Rotational levels of ²⁴Mg¹⁴N⁺ up to J = 80

For the ³Σ⁻ state of ²⁴Mg¹⁴N⁺, with electron spin ignored, let ρ = r/(2.035 Å) > 0 be the scaled bond length and z = 1 − 1/ρ. At rotational quantum number J, in cm⁻¹,

H_J = 0.4604(−d²/dρ² + J(J + 1)/ρ²) + V, V = 138600z² − 227000z³ − 165000z⁴ − 145000z⁵ + 2500000z⁶.

The constant B = 0.4604 belongs to the reduced mass 8.8413 u. V was fitted to B3LYP/def2-TZVPP energies from 1.77 to 2.58 Å (rms error 2 cm⁻¹ about its unrounded minimum) and made to keep a single well outside that range; the rounded numbers define H_J.

Bound the lowest eigenvalue E(J) for J ≤ 80, and the rotational constant B₀ = 0.4604⟨1/ρ²⟩ of the J = 0 state. All claims are about this model, not about experiment.

Bounds, including the coefficients of linear ones, the range of B₀'s percentage change and any figure marked "at least", are rounded outwards (lower ones down, upper ones up). Gaps and percentages come from the printed numbers.

By Sturm's theorem V ≥ 70050z² for all z < 1. The right side is Kratzer's potential, 70050/ρ² − 140100/ρ + 70050. Its 1/ρ² term joins the centrifugal one, leaving a Coulomb problem at any J. With g = 70050/0.4604 = 152150.304 and n = ½ + √(g + (J + ½)²),

E(J) ≥ 70050·(1 − g/n²).

At J = 0, n = 390.564808 and E ≥ 179.3; at J = 80, n = 398.784514 and E ≥ 3030.0. The curve 68700(z + 0.003)² − 2, also under V and with its own g = 149218.071, gives a lower bound β on the next level when n is raised by 1.

Trial functions ρ^p exp(−bρ) have rational moments. For J = 0 take p = 545.2 and b = 543, so that (1090.4 − k)⟨zᵏ⁺¹⟩ = (4.4 − 2k)⟨zᵏ⟩ + k⟨zᵏ⁻¹⟩ and ⟨z⟩ = 0.00404, ⟨z²⟩ = 0.000926826, ⟨z³⟩ = 7.756×10⁻⁶, ⟨z⁴⟩ = 2.55×10⁻⁶, ⟨z⁵⟩ = 2.01×10⁻⁸ and ⟨z⁶⟩ = 1.16×10⁻⁸. The kinetic energy is 0.4604·543²/1089.4 = 124.608 and ⟨V⟩ = 128.458 − 1.761 − 0.420 − 0.003 + 0.029. The sum ε, rounded up below, is an upper bound, and with the variance σ² Temple's lower bound is ε − σ²/(β − ε).

J | Kratzer's bound | p | b | ε | σ² | β | Temple's bound
0 | 179.3 | 545.2 | 543 | 250.92 | 242 | 531.7 | 250.05
20 | 371.4 | 543 | 540 | 442.60 | 245 | 723.4 | 441.72
40 | 923.4 | 539.2 | 534 | 996.29 | 247 | 1274.4 | 995.40
60 | 1818.5 | 530.9 | 522 | 1902.77 | 256 | 2167.3 | 1901.80
80 | 3030.0 | 518.9 | 505 | 3146.44 | 270 | 3375.2 | 3145.25

At J = 80 the gap between the bounds, relative to the rotational energy 2895, is 4.0% with Kratzer's curve (200 ms) and 0.041% with Temple's (80 ms, given β). Mixing in the powers ρ^(p−2) to ρ^(p+2) gives [3146.2296, 3146.2327], or 0.00011% (4 ms, given β, p and b), and with ρ^(p−4) to ρ^(p+4) the gap is 3.5×10⁻⁷% (8 ms). Those nine functions give 250.750718 ≤ E(0) ≤ 250.750723, 442.435612 ≤ E(20) ≤ 442.435617, 996.119638 ≤ E(40) ≤ 996.119643, 1902.589256 ≤ E(60) ≤ 1902.589262 and 3146.232313 ≤ E(80) ≤ 3146.232323.

H_J is linear in λ = J(J + 1), so E is a minimum of linear functions and concave in λ. It lies above the chord from λ = 0 to 6480, and below the line given by the J = 0 trial function, whose ⟨1/ρ²⟩ is 1086²/(1090.4·1089.4). For all 81 values of J at once,

250.75 + 0.446833λ ≤ E(J) ≤ 250.92 + 0.457112λ.

At J = 40 (λ = 1640) this reads 983.55612 ≤ E ≤ 1000.58368. The chord loses 13 there, against 73 for Kratzer's curve.

B₀ is the slope at λ = 0, so it lies between the slopes of the chords on either side. The operator is just as well defined for the unphysical λ = ±¼. Thirteen functions give E ≥ 250.636461039 at λ = −¼, E ≤ 250.750722108 at 0 and E ≥ 250.864982975 at ¼, so 0.45704346 ≤ B₀ ≤ 0.45704428. Zero-point motion thus changes the rotational constant of ²⁴Mg¹⁴N⁺ by −0.7291% to −0.7288%. Dunham's first-order estimate, with ω = 2√(0.4604·138600) and a₁ = −227000/138600 − 2, is B + 3B²(1 + a₁)/ω = 0.4570799, too high by at least 3.5×10⁻⁵.

Concavity also makes the rigid rotor E(0) + B₀λ an upper bound. Its certified excess, beside the usual centrifugal estimate (0.4604²/138600)λ², is:

J | excess | estimate
20 | [0.27335, 0.27371] | 0.26978
40 | [4.1823, 4.1838] | 4.1133
60 | [20.9405, 20.9436] | 20.487
80 | [66.1600, 66.1654] | 64.22

At J = 80 the estimate is too low by at least 1.9.

Gaps and ratios use the printed bounds unless stated. Intermediate decimals and uncertified values are each rounded from full precision.